A Delsarte–Yudin test of 3 mutually unbiased bases in dimension 17 as a ground state of exp(−2r²) on ℂP¹⁶

N = 51 pure states of a system with 17 levels act as classical particles. Unit vectors x and y have the distance r = √(1 − |⟨x,y⟩|²). The energy E sums exp(−2r²) over all 1275 pairs, and E₀ is its minimum. The candidate is 3 of the 18 mutually unbiased bases that are known to exist here.

Bounds are rounded outwards (lower ones down, upper ones up). Unlike other decimals, differences from a bound (also as percentages) use its printed value.

A vector is orthogonal to the 16 others of its basis, and has squared overlap 1/17 with the 34 in other bases.

With t = |⟨x,y⟩|², a pair has f(t) = exp(2t − 2). The zonal polynomials of ℂP¹⁶ are P₁ = (17t − 1)/16, P₂ = (171t² − 36t + 1)/136, P₃ = (1330t³ − 570t² + 57t − 1)/816, … Decimals are calculated from unrounded values, and then rounded.
t | partners n | f | P₁ | P₂ | P₃
0 | 16 | 0.1353353 | −1/16 | 1/136 | −1/816
1/17 | 34 | 0.1522315 | 0 | −19/4913 | 200/250563
So E/N = ½ Σ n f = 3.670618. The candidate's structure factors S_k = 1 + Σ n P_k are S₁ = 0, S₂ = 285/289, S₃ = 4950/4913, so it's a 1-design. Any configuration's S_k are sums of squares, and for h = Σ c_k P_k,
2E/N = 51c₀ − h(1) + Σ n (f − h) + Σ_(k≥1) c_k S_k.
A bound needs h ≤ f and c₁, c₂, … ≥ 0.

Interpolating f at its own 0, 1/17, 1/17 gives Newton coefficients 0.1353353, 0.2872356, 0.2928663, and h = 0.1531323 + 0.3121545 P₁ + 0.2329229 P₂. It proves E₀/N ≥ 3.5557, and misses the candidate by (c₂S₂)/2 ≈ 0.115.

With S₁ = 0 the 50 partners have the mean t = 1/25, so Jensen's inequality suggests a tangent there. At t = 1/25, f = 0.146607 and f′ = 0.2932139, so the tangent is h = 0.1521263 + 0.275966 P₁. The slack f − h = (t − 1/25)² f⁽²⁾(ξ)/2 is nonnegative, like every derivative of f. Hence E₀/N ≥ (51c₀ − h(1))/2 ≈ (51 × 0.1521263 − 0.4280923)/2, and
3.66517 ≤ E₀/N ≤ 3.67062.

These bounds differ by 0.00545, which is 3.4% of the 0.160 saved over random positions. Of the slack, 67.1% comes from t = 0 and 32.9% from t = 1/17. The candidate is not a ground state: numerical descent reaches a verified E/N ≤ 3.66519, which is below the candidate's E/N by 0.00543, or over 99% of the gap. So 3.66517 ≤ E₀/N ≤ 3.66519.